The saturation field of a spin-(½, 1) Heisenberg strip with two sites, one triangle and one square per cell

Each cell n ∈ ℤ has spins aₙ and bₙ of lengths ½ and 1 (ħ = 1), and

H = H₀ − h Sᶻ_total, with H₀ = Σₙ [aₙ·bₙ + bₙ·aₙ₊₂ + aₙ·aₙ₊₁ + bₙ·bₙ₊₂].

Bracket h_sat, the least h at which the polarized state is a ground state.

Upper bounds are rounded up.

The polarized state has ⟨H₀⟩ = 2 × 1/2 + 1/4 + 1 = 2.25 per cell. A magnon (one spin lowered by a step) of momentum k costs an eigenvalue of h + T, where the Hermitian matrix T has

T_aa = −3 + cos k, T_bb = −3 + 2 cos 2k, T_ab = 0.5√2 (1 + e^(−2ik)).

With u = cos k, det(h + T) = h² + 4u²h + uh − 8h + 4u³ − 14u² − 5u + 15. This is h(h − 3) at k = 0 and h² − 5h + 2 at k = π. Over all k, the largest root in h occurs at cos k = 0. Below it a magnon lowers the energy, so h_sat ≥ h₁ = 5, where det(h + T) = 4u²(u + 1.5).

For each spin let ν = s − Sᶻ and β = S⁺/√(2s). Then, summing the quadratic form over sites, H = const + β†(h + T)β + V, with

V = Σₙ [ν(aₙ)ν(bₙ) + ν(bₙ)ν(aₙ₊₂) + ν(aₙ)ν(aₙ₊₁) + ν(bₙ)ν(bₙ₊₂) + (h − 3) ν(bₙ)(ν(bₙ) − 1)/2].

Every part is nonnegative at h₁, so h_sat = h₁ exactly.

For comparison, H is the sum of the translates of

K = (1/2) (a₂·b₂ + a₃·b₃) + b₁·a₃ + a₂·a₃ + b₁·b₃ − h[(1/2) (aᶻ₂ + aᶻ₃) + (1/3) (bᶻ₁ + bᶻ₂ + bᶻ₃)],

whose polarized state lies below all its states with 1, 2, 3 and 4 magnons beyond h ≈ 7.348, 5.918, 4.614 and 3.582 respectively (no larger number needs more than the highest of these), so h_sat ≤ 7.348. Adding to K the best terms that cancel between translates gives 5.00001.

With coupling g on bₙ·bₙ₊₂, the cluster b₁…a₄ confirms each h₁ as h_sat to 0.00001:

g | h₁ | reached at
−1 | (5 + √17)/2 ≈ 4.5616 | k = π
0.25 | (5 + √17)/2 ≈ 4.5616 | k = π
0.5 | (5 + √17)/2 ≈ 4.5616 | k = π
1.5 | 7 | cos k = 0
2 | 9 | cos k = 0
3 | 13 | cos k = 0